Proving the ground-state spin of a six-site cluster with 10 bonds as the repulsion varies

The six sites have one orbital each, and the 10 bonds are 1–2–3–4–5–6, 1–4, 1–6, 2–4, 2–5 and 3–6. The Hamiltonian is H = −t Σ hᵢⱼ + U Σ nᵢ↑nᵢ↓ + V Σ (nᵢ − 1)(nⱼ − 1), where hᵢⱼ = Σσ (c†ᵢσ cⱼσ + h.c.) hops along a bond. Here t = −1 and V = 2 on the bonds, so energies are in units of |t|.

E(S) is the finite model's lowest energy with four electrons and total spin S. Which spin is lowest at each point of 4 ≤ U ≤ 12?

Lower bounds are rounded down, intervals where the spin is proved are rounded inwards, and those that contain a crossing outwards. Percentages come from the printed intervals.

The one-electron levels are −2.718, −1, 0 (twice), 0.325 and 3.392, so four free electrons close a shell below a gap of 1.000. Values on a grid prove nothing in between, but each E is a minimum of functions linear in U, and so is concave. It therefore lies above the chord through any two lower bounds, between their points, and below the straight line ⟨H(U)⟩ of any one trial state, whose slope is that state's number of doubly occupied sites. The lower bounds below come from verified Cholesky factorizations (the numbers of multiplets are 105 for S = 0 and 105 for S = 1; 0.1 s in all), and the lines from the lowest state at each point, rounded upwards.

U | E(0) ≥ | line above E(0) | E(1) ≥ | line above E(1) | other spins ≥
4 | −6.4297 | −9.537 + 0.7769U | −5.6995 | −7.8157 + 0.5291U | −2.9651
7 | −4.5574 | −7.8966 + 0.4771U | −4.4565 | −6.6186 + 0.3089U | −2.9651
7.6 | −4.2874 | −7.5065 + 0.4236U | −4.2818 | −6.3633 + 0.2739U | −2.9651
8 | −4.1247 | −7.2463 + 0.3903U | −4.1766 | −6.1978 + 0.2527U | −2.9651
9 | −3.8347 | −4.387 + 0.0614U | −3.9477 | −5.8083 + 0.2068U | −2.9651
12 | −3.6900 | −4.1436 + 0.0379U | −3.8103 | −4.153 + 0.0286U | −2.9651

The lines above E(1) from U = 9 and 12 meet at U ≈ 9.289, at a height of −3.8873. The nearest rival chord, under E(0), is at −3.8208 there and clears both ends too, so S = 1 on that whole interval. Between U = 7.6 and 8, the chord under E(1) minus the line −7.5065 + 0.4236U above E(0) goes from 0.00534 to −0.0589, which gives S = 0 from 7.6 up to 7.633. Between U = 8 and 7.6, the chord under E(0) minus the line −6.1978 + 0.2527U above E(1) goes from 0.0515 to −0.01012, which gives S = 1 from 8 down to 7.666. The points were chosen one at a time, each near the middle of a long stretch that was still open. Using every interval's chords and the lines from its two ends, they decide this much:

point added | proved | share of the range left open
4 and 12 | S = 0 on (4, 5.34); S = 1 on (11.62, 12) | 79%
8 | S = 0 on (4, 5.84); S = 1 on (7.85, 8.35) and (10.51, 12) | 52%
9 | S = 0 on (4, 5.84); S = 1 on (7.85, 12) | 25%
7 | S = 0 on (4, 7.52); S = 1 on (7.72, 12) | 2.5%
7.6 | S = 0 on (4, 7.633); S = 1 on (7.644, 12) | 0.14%

The singlet and the triplet cross somewhere in 7.633 ≤ U ≤ 7.644. At U = 7.6 their lines' slopes are 0.4236 and 0.2739, so raising U favours the triplet.